The order of levels in a well with an algebraic tail in three dimensions

A particle in three dimensions has H = −∇² + V with V = −12/(1 + r²) + 2/(1 + r²)² (ħ²/2m = 1). Let E(n, ℓ) be the level with n radial nodes and angular momentum ℓ ≥ 0. Place E(1, 0) among the nodeless levels E(0, ℓ).

Bounds are rounded outwards (lower ones down, upper ones up). Percentages come from the rounded numbers as printed.

Sector ℓ = 0. Here ∇²ψ = ψ″ + 2ψ′/r, with weight r². Put y = 1/(1 + r²) ∈ (0, 1], so that y′ = −2ry², r² = 1/y − 1 and V = 2y² − 12y. Let ξ = P exp(−∫W dr) have one node. States that vanish at ξ's node form a subspace of codimension one, on which Barta's argument works on each side, so E(1, 0) ≥ inf U with U = Hξ/ξ = V + div W − W² + (2WP′ − ∇²P)/P and div W = W′ + 2W/r. W is chosen to cancel the pole, and primes mean d/dr. Take P = y − 1/2 and W = r(11y/4 − 7y²/2). Then
  2WP′ − ∇²P = −13y² + 33y³ − 14y⁴ = (26y² − 14y³)(y − 1/2)
  V + div W − W² = −269y/16 + 605y²/16 − 91y³/2 + 49y⁴/4
  U = −269y/16 + 1021y²/16 − 119y³/2 + 49y⁴/4
  U + 4/3 = (y − 1/6)²[(1 − y)(259/6 − 49y/4) + 4/3] + (1/2)(y − 95/216)² + 47/93312 ≥ 0
so E(1, 0) ≥ −4/3 > −1.3334.

Take φ = y and the orthogonal χ = (y − 1/4)φ. Matrix elements are taken as (g, Hh) = ∫(g′h′ + Vgh). Averaging over the normalized φ², ⟨yⁿ⁺¹⟩/⟨yⁿ⟩ = (2n + 1)/(2(n + 2)), so ⟨y⟩ = 1/4, ⟨y²⟩ = 1/8, ⟨y³⟩ = 5/64 and ⟨y⁴⟩ = 7/128. Then
  (φ, Hφ) = ⟨−8y − 2y²⟩ = −2 − 1/4 = −9/4
  (φ, Hχ) = ⟨2y − 7y²/2 − 6y³⟩ = 1/2 − 7/16 − 15/32 = −13/32
  (χ, Hχ) = ⟨−y/2 + 15y²/8 + 7y³ − 14y⁴⟩ = −1/8 + 15/64 + 35/64 − 49/64 = −7/64
  ‖χ‖² = ⟨1/16 − y/2 + y²⟩ = 1/16 − 1/8 + 1/8 = 1/16
The Ritz values solve (E + 9/4)(E + 7/4) = 169/64, so E(0, 0) ≤ −2 − √((1/4)² + 169/64) = −2 − √173/8 < −3.6441 and E(1, 0) ≤ −2 + √((1/4)² + 169/64) = √173/8 − 2 < −0.3558.

Sector ℓ = 1, where ψ = rf(r) times a harmonic and the weight is r⁴. Take f = (1 − 2y/3)φ with φ = y², so that f′/φ = r(4y² − 4y). Averaging over the normalized φ², ⟨yⁿ⁺¹⟩/⟨yⁿ⟩ = (2n + 3)/(2(n + 4)), so ⟨y⟩ = 3/8, ⟨y²⟩ = 3/16, ⟨y³⟩ = 7/64 and ⟨y⁴⟩ = 9/128. Then
  norm = ⟨1 − 4y/3 + 4y²/9⟩ = 1 − 1/2 + 1/12 = 7/12
  kinetic = ⟨16y − 48y² + 48y³ − 16y⁴⟩ = 6 − 9 + 21/4 − 9/8 = 9/8
  potential = ⟨−12y + 18y² − 8y³ + 8y⁴/9⟩ = −9/2 + 27/8 − 7/8 + 1/16 = −31/16
and E(0, 1) ≤ (9/8 − 31/16)/(7/12) = −39/28 < −1.3928.

Sector ℓ = 2, where ψ = r²f(r) times a harmonic and the weight is r⁶. Here H ≥ inf U with U = V + div W − W² and div W = W′ + 6W/r. For W = r(4y − 8y² + 10y³),
  div W = 20y − 16y² − 22y³ + 60y⁴ and W² = 16y − 80y² + 208y³ − 304y⁴ + 260y⁵ − 100y⁶
  U = −8y + 66y² − 230y³ + 364y⁴ − 260y⁵ + 100y⁶
  U + 7/20 = (y − 2/5)²[(y − 1/10)²[100(y − 4/5)² + 200/3] + (121/3)(y − 7/55)²] + (y − 22/125)² + 339/62500 ≥ 0
so E(0, 2) ≥ −7/20 = −0.35.

So E(0, 1) < E(1, 0) < E(0, 2), with −1.3334 ≤ E(1, 0) ≤ −0.3558, a width of 31% of its numerical height above E(0, 0). Numerically (uncertified), E(1, 0) ≈ −0.82015, E(0, 0) ≈ −3.93706, E(0, 1) ≈ −1.49029 and E(0, 2) ≈ −0.25069.